Frustrating spins 7/2 on an edge-capped tetrahedron

All 5 sites have spin s = 7/2. H = Σ J Sᵢ·Sⱼ over 8 bonds:
J = 2 on 1–5, 2–5
J = 1 on 1–3, 2–3, 3–4
J = x on 1–2, 1–4, 2–4
As x rises from 0, bound the first point x* at which the ground state's total spin changes.

Bounds are rounded outwards (lower ones down, upper ones up), and the intercepts and slopes of the states' lines are rounded up. Percentages come from the printed bounds.

Write H = A + xB. For x ≤ 0, Lieb–Mattis applies to the sublattices {1,2,4} and {3,5}, of spins 3×7/2 = 21/2 and 2×7/2 = 7, so S = 7/2. Let E be the lowest energy with S = 7/2, and F that of the other 17 sectors. Certified diagonalization (0.1 s) gives, at x = 0:
S | multiplets | energy ≥ | slope ⟨B⟩ ≤
1/2 | 80 | −82.599 | 5.719
3/2 | 154 | −86.976 | 14.021
5/2 | 216 | −91.260 | 23.988
7/2 | 260 | −95.512 | 35.425
9/2 | 280 | −90.912 | 34.790
11/2 | 280 | −85.227 | 34.145
13/2 | 264 | −78.427 | 33.533
The 11 sectors left out have energy ≥ −70.478.

Split B into solvable pieces, with S(…) summing spins:
  0.5 S(1,2,4)² ≥ 0.5×(1/2)×(3/2) = 0.375
Subtract the squares' s(s+1) terms, 1.5×15.75 = 23.625. So B ≥ 0.375 − 23.625 = −23.25. By Weyl, F ≥ −91.26 − 23.25x while E's state at x = 0 gives E ≤ −95.511 + 35.425x, so x* ≥ 4.251/58.675 ≥ 0.0724.

E and F are concave, so they lie above their chords and below their states' lines ⟨A⟩ + x⟨B⟩. The spin holds while one of E's lines is under F's chords, and has changed once one of F's lines is under E's chords. A coarse scan first finds the spin changed at x = 0.5, so start there.
x = 0.5: E ≥ −78.954 with line −90.274 + 22.641x, and F ≥ −81.233 (S = 3/2) with line −84.13 + 5.795x.
  −95.511 + 35.425x minus F's chord is −4.251 at 0 and 3.4345 at 0.5, so x* ≥ 0.5×4.251/7.6855 ≥ 0.27.
  −84.13 + 5.795x minus E's chord is 11.382 at 0 and −2.2785 at 0.5, so x* ≤ 0.5×11.382/13.6605 ≤ 0.42.
x = 0.35: E ≥ −83.412 with line −94.926 + 32.901x, and F ≥ −83.307 (S = 5/2) with line −90.456 + 20.429x.
  [0, 0.35] is safe: at worst, at 0.35, −83.410 < −83.307.
  −94.926 + 32.901x minus F's chord is −0.10365 at 0.35 and 2.7575 at 0.5, so x* ≥ 0.35 + 0.15×0.10365/2.86115 ≥ 0.3554.
  −90.456 + 20.429x minus E's chord is 0.10615 at 0.35 and −1.2875 at 0.5, so x* ≤ 0.35 + 0.15×0.10615/1.39365 ≤ 0.3615.
x = 0.365: E ≥ −82.9205 with line −94.8126 + 32.5814x, and F ≥ −83.0031 (S = 5/2) with line −90.3146 + 20.0317x.
  −94.8126 + 32.5814x minus F's chord is −0.10211 at 0.35 and 0.082711 at 0.365, so x* ≥ 0.35 + 0.015×0.10211/0.184821 ≥ 0.3582.
  −90.3146 + 20.0317x minus E's chord is 0.108495 at 0.35 and −0.0825295 at 0.365, so x* ≤ 0.35 + 0.015×0.108495/0.1910245 ≤ 0.3586.

So 0.3582 ≤ x* ≤ 0.3586. The width is 0.11% of the lower end, and Weyl's bound reached 20% of that end. To first order in x, S = 5/2 would cross at (−91.26 + 95.512)/(35.425 − 23.988) ≈ 0.372. Classical spins start to cant near 0.333. Further diagonalization finds a ground state with S = 5/2 at x = 0.36; S = 3/2 at x = 0.5; S = 5/2 at x = 1; S = 7/2 at x = 1.5, 2 and 3; S = 9/2 at x = 5; S = 13/2 at x = 10.